Stability against breakup of charges (−3, +3, +2, −2) of masses (3, 1.5, 1.5, 1) in a plane

Four point charges move in a continuous plane, with H = Σ pᵢ²/2mᵢ + Σᵢ<ⱼ qᵢqⱼ/rᵢⱼ and ħ = 1. Particles 1 to 4 have charges −3, +3, +2, −2 and masses 3, 1.5, 1.5, 1. E is the bottom of the spectrum, at zero total momentum. Labels such as 12 name groups of particles. Is there a bound state, and by how much?

All bounds are rounded outwards (lower ones down, upper ones up), with T and the required −V rounded up. Percentages come from the printed numbers and, except the first trial function's, are rounded down.

By the HVZ theorem the continuum starts at the lowest breakup into two fragments. A trial energy proves binding only against lower bounds on those. A fragment with no attraction counts as 0, and a pair with attraction −g/r and ν = 1/mᵢ + 1/mⱼ has −2g²/ν. Triples are bounded below by a verified local energy (Barta) or by their pairs. Upper bounds come from Gaussians or from their own breakups. Rounded outwards:
12: g = 9, ν = 1, energy −162
13: g = 6, ν = 1, energy −72
24: g = 6, ν = 5/3, energy −43.2
34: g = 4, ν = 5/3, energy −19.2
123: [−163.089, −162.367], at least 0.22% below its pair 12
124: [−162.321, −162.000], not shown to be below its pair 12
134: [−72.110, −72.000], not shown to be below its pair 13
234: [−43.306, −43.200], not shown to be below its pair 24

The breakups are:
fragments | their charges | energy
12 + 34 | 0, 0 | −181.2
123 + 4 | +2, −2 | [−163.089, −162.367]
124 + 3 | −2, +2 | [−162.321, −162.000]
13 + 24 | −1, +1 | −115.2
134 + 2 | −3, +3 | [−72.110, −72.000]
234 + 1 | +3, −3 | [−43.306, −43.200]
14 + 23 | −5, +5 | 0
The lowest is 12 + 34.

A first trial function is exp(−Σ aᵢⱼrᵢⱼ²), with a₁₂ = 130, a₁₃ = 0.38, a₂₄ = 0.14, a₃₄ = 8.9 and the rest zero. Its kinetic energy is Σaν ≈ (130 × 1 + 0.38 × 1 + 0.14 × 5/3 + 8.9 × 5/3) ≈ 145.4. Each ⟨1/r⟩ is √(2π/Ω), where Ω is the pair's resistance in a network of conductances aᵢⱼ: Ω₁₂ = 0.007686, Ω₁₃ = 1.932, Ω₁₄ = 1.983, Ω₂₃ = 1.935, Ω₂₄ = 1.986, Ω₃₄ = 0.1111. The potential energy is −9 × 28.59 − 6 × 1.803 + 6 × 1.780 + 6 × 1.802 − 6 × 1.779 − 4 × 7.520 ≈ −287.4. The total, about −142.0, is 22% short of −181.200.

Sums of such Gaussians, with every aᵢⱼ locally optimized as a random search adds terms, under a growing cap on their widths, give in ball arithmetic the upper bounds U. Margins are relative, and rounded down.
Gaussians | U | margin below −181.200 | seconds
1 | −142.2 | −21.6% | 0.1
3 | −174.8 | −3.54% | 0.3
8 | −180.4 | −0.442% | 0.8
20 | −181.138 | −0.0343% | 1.8
60 | −183.225 | 1.11% | 3.5
200 | −183.383 | 1.20% | 12

U first passes −181.200 with 60 Gaussians. The system is bound, by at least 2.18. A separate splitting of H into triples gives E ≥ −196.83, so the binding energy is at most 15.7.

In the last trial state (⟨1/r⟩ is rounded so as to raise the energy, and ⟨r⟩ is uncertified):
pairs | qᵢqⱼ | ⟨1/r⟩ | ⟨r⟩ | ⟨r⟩ of the pair alone
12 | −9 | 34.516 | 0.0594 | 0.0556
13 | −6 | 8.8860 | 0.269 | 0.0833
14 | +6 | 5.8490 | 0.302 | –
23 | +6 | 6.7634 | 0.278 | –
24 | −6 | 6.6878 | 0.301 | 0.139
34 | −4 | 9.5870 | 0.203 | 0.208
Its potential energy is thus V ≤ −366.76, and its kinetic energy is found to be T ≤ 160.89/m₁ + 153.23/m₂ + 20.446/m₃ + 13.979/m₄. For other masses the same state, best dilated, gives E ≤ −V²/(4T). That proves binding if it's below each breakup whose fragments don't have opposite charges, since a 1/r tail binds any that do. For example:
change | T | E ≤ | those breakups ≥ | verdict
m₁ × 0.8 | 196.81 | −170.86 | −168.74 (12 + 34) | bound
m₁ × 1.25 | 172.67 | −194.75 | −192.78 (12 + 34) | bound
m₂ × 0.8 | 208.94 | −160.94 | −158.06 (12 + 34) | bound
m₂ × 1.25 | 162.97 | −206.34 | −206.13 (12 + 34) | bound
m₃ × 0.8 | 186.81 | −180.01 | −179.46 (12 + 34) | bound
m₃ × 1.25 | 180.67 | −186.13 | −182.87 (12 + 34) | bound
m₄ × 0.8 | 186.89 | −179.93 | −178.70 (12 + 34) | bound
m₄ × 1.25 | 180.60 | −186.20 | −183.82 (12 + 34) | bound
At the original masses it's enough that −V ≥ 364.60 > √(4 × 183.40 × 181.200). The repulsions add up to at most 75.68 and can only raise thresholds, so they could all be 2.8% stronger.